Magnetization curves of an Ising model on the Cairo pentagonal lattice, with J₁, J₂ and J₄

The infinite Cairo pentagonal lattice has sites (0,0), (4,4) of type A and (1,−3), (−3,−1), (3,1), (−1,3) of type B, repeated with periods (8,0) and (0,8), with metric R² = x² + y². Each site has a spin σ = ±1, and H = Σ J σᵢσⱼ, counting each pair once, with couplings labelled by symmetry class.

class | R² | example | pairs per site
1 | 8 | (5,−1) to (3,1), B–B | 1/3
2 | 10 | (0,0) to (3,1), A–B | 4/3
4 | 26 | (0,0) to (1,5), A–B | 4/3

Bound the least energy per site E₀ at each magnetization M from 0 to 1, for (J₁, J₂, J₄) = (3, 1, 1), (8, 5, −1), (6, 2, 1), (12, −4, 1) and (10, 1, −5).

With spatial averages M = ⟨σ⟩ and C = ⟨σᵢσⱼ⟩, the energy per site is E = (1/3)J₁C₁ + (4/3)J₂C₂ + (4/3)J₄C₄. An inequality that holds in every state of a small cluster can be averaged over all the cluster's symmetry images. That makes it a linear constraint on these moments in any configuration, periodic or not. Below, a, b, c, … are the values on a cluster's sites, in order, and brackets give the classes of their pairs. Coexisting domains of two structures attain the chord between their points (M, E). Kanamori's method proves a chord to be E₀ by writing E minus the chord as a sum of nonnegative terms. Overall M = (M_A + 2M_B)/3.

For (3, 1, 1), E = C₁ + (4/3)C₂ + (4/3)C₄. A search of periodic cells suggests these structures, with moments (M_A, M_B, C₁, C₂, C₄):
I: σ = +1 on type A and σ = −1 on type B; (1, −1, 1, −1, −1); M = −1/3, E = −5/3
II: σ = −1 on type A and σ = +1 on type B; (−1, 1, 1, −1, −1); M = 1/3, E = −5/3
III: σ = +1 everywhere; (1, 1, 1, 1, 1); M = 1, E = 11/3

On the triangle a (5,−1), b (0,0), c (3,1) [types BAB; ac in class 1; bc in 2; ab in 4], ⟨(a+b+c)²⟩ = 3 + 2C₁ + 2C₂ + 2C₄ ≥ 1, as the sum is odd, so L₁ = 1 + C₁ + C₂ + C₄ ≥ 0.
Chord I–II is exact, as E + 5/3 = L₁ + (1/3)(1 + C₂) + (1/3)(1 + C₄) ≥ 0.
On (0,0), (1,5) [types AB; in class 4], L₂ = ⟨(1−a)(1−b)⟩ = 1 − M_A − M_B + C₄ ≥ 0.
On (0,0), (3,1) [types AB; in class 2], L₃ = ⟨(1−a)(1−b)⟩ = 1 − M_A − M_B + C₂ ≥ 0.
On (5,−1), (3,1) [types BB; in class 1], L₄ = ⟨(1−a)(1−b)⟩ = 1 − 2M_B + C₁ ≥ 0.
Chord II–III is exact, as E − (8M − 13/3) = (4/3)L₂ + (4/3)L₃ + L₄ + (2/3)(1 − M_B) ≥ 0.

So in a field, with energy E − hM, M = 1/3 for 0 < h < 8 and M = 1 for h > 8. A linear program at fixed M also bounds E₀, starting from the range that the one-site moments leave each term alone (Fréchet's inequalities). At the M of II these already give E₀ ≥ −5/3, which it attains. The L add nothing there.

For (8, 5, −1), E = (8/3)C₁ + (20/3)C₂ − (4/3)C₄. The candidates are:
IV: σ = −1 only at (1,−3), (5,−1), (0,0), (−5,1), (4,4), (1,5), with periods (8,8), (8,−8) (12-site cell); (0, 0, −1, −1/2, 1/2); M = 0, E = −20/3
V: σ = −1 only at (1,−3), (5,−1), (−5,1), (−1,3), (4,4), with periods (8,8), (8,−8) (12-site cell); (1/2, 0, −1, −1/2, 1/2); M = 1/6, E = −20/3
VI: σ = −1 only where x + y ≡ 0, 6, 10 mod 16 (12-site cell); (0, 1/2, 0, −1/2, 1/2); M = 1/3, E = −4
III: M = 1, E = 8

On the 4-site cluster a (4,4), b (−1,3), c (0,0), d (3,1) [types ABAB; bc, cd, da in 2; ab in 4], one of a = b, b ≠ c, c ≠ d, d ≠ a must fail. Their failure rates obey (1 − C₄)/2 + 3(1 + C₂)/2 ≥ 1, or L₅ = 2 + 3C₂ − C₄ ≥ 0.
Chord IV–V is exact, as E + 20/3 = (2/3)L₁ + 2L₅ + 2(1 + C₁) ≥ 0.
On a (0,0), b (5,−1), c (4,4), d (−1,3) [types ABAB; da in 2; ab, bc, cd in 4], one of a = b, b = c, c = d, d ≠ a must fail. Their failure rates obey 3(1 − C₄)/2 + (1 + C₂)/2 ≥ 1, or L₆ = 2 + C₂ − 3C₄ ≥ 0.
Chord V–VI is exact, as E − (16M − 28/3) = (16/3)L₃ + (8/3)L₄ + (1/3)L₅ + (1/3)L₆ ≥ 0.
On the sites of L₂, L₇ = ⟨(1+a)(1−b)⟩ = 1 + M_A − M_B − C₄ ≥ 0.
Chord VI–III is exact, as E − (18M − 10) = (19/3)L₃ + (8/3)L₄ + (1/3)L₆ + (1/3)L₇ ≥ 0.
So M = 1/6 for 0 < h < 16, M = 1/3 for 16 < h < 18 and M = 1 for h > 18. At M = 1/6 the linear program's bound, with Fréchet's inequalities always kept, drops from −20/3 to −7 without L₅. No other single L matters there.

For (6, 2, 1), E = 2C₁ + (8/3)C₂ + (4/3)C₄. The candidates are:
IV: M = 0, E = −8/3
V: M = 1/6, E = −8/3
II: M = 1/3, E = −2
III: M = 1, E = 6

Chord IV–V is exact, as E + 8/3 = (5/3)L₁ + (1/3)L₅ + (1/3)(1 + C₁) ≥ 0.
Chord V–II is exact, as E − (4M − 10/3) = (4/3)L₁ + (4/3)L₃ + (2/3)L₄ ≥ 0.
Chord II–III is exact, as E − (12M − 6) = (4/3)L₂ + (8/3)L₃ + 2L₄ ≥ 0.
So M = 1/6 for 0 < h < 4, M = 1/3 for 4 < h < 12 and M = 1 for h > 12. At M = 1/6 the linear program's bound drops from −8/3 to −4 without L₁. No other single L matters there.

For (12, −4, 1), E = 4C₁ − (16/3)C₂ + (4/3)C₄. The candidates are:
VII: σ = −1 only at (1,−3), (−3,−1), (5,−1), (0,0), (−1,3), (−4,4), with periods (8,8), (8,−8) (12-site cell); (0, 0, −1, 1/2, −1/2); M = 0, E = −22/3
VIII: σ = −1 only at (−3,−1), (3,1), (7,3), (4,4), (1,5), with periods (8,8), (8,−8) (12-site cell); (1/2, 0, −1, 1/2, −1/2); M = 1/6, E = −22/3
III: M = 1, E = 0

On the sites of L₁, (a−b+c)² ≥ 1 gives L₈ = 1 + C₁ − C₂ − C₄ ≥ 0.
On a (4,4), b (3,1), c (0,0), d (−1,3) [types ABAB; ab, bc, cd in 2; da in 4], one of a = b, b = c, c = d, d ≠ a must fail. Their failure rates obey 3(1 − C₂)/2 + (1 + C₄)/2 ≥ 1, or L₉ = 2 − 3C₂ + C₄ ≥ 0.
Chord VII–VIII is exact, as E + 22/3 = (1/3)L₈ + (5/3)L₉ + (11/3)(1 + C₁) ≥ 0.
Chord VIII–III is exact, as E − ((44/5)M − 44/5) = (44/15)L₂ + (22/15)L₄ + (38/15)L₈ + (14/15)L₉ ≥ 0.
So M = 1/6 for 0 < h < 44/5 and M = 1 for h > 44/5. At M = 0 the linear program's bound drops from −22/3 to −8 without L₈ and −32/3 without L₉. No other single L matters there.

For (10, 1, −5), E = (10/3)C₁ + (4/3)C₂ − (20/3)C₄. The candidates are:
IV: M = 0, E = −22/3
V: M = 1/6, E = −22/3
III: M = 1, E = −2

Chord IV–V is exact, as E + 22/3 = 2L₆ + (2/3)L₈ + (8/3)(1 + C₁) ≥ 0.
Chord V–III is exact, as E − ((32/5)M − 42/5) = (32/15)L₃ + (16/15)L₄ + (22/15)L₆ + (34/15)L₈ ≥ 0.
So M = 1/6 for 0 < h < 32/5 and M = 1 for h > 32/5. At M = 0 the linear program's bound drops from −22/3 to −74/9 without L₆ and −26/3 without L₈. No other single L matters there.

The searches whose results were kept took under 0.01 s, with candidate clusters and inequalities already listed.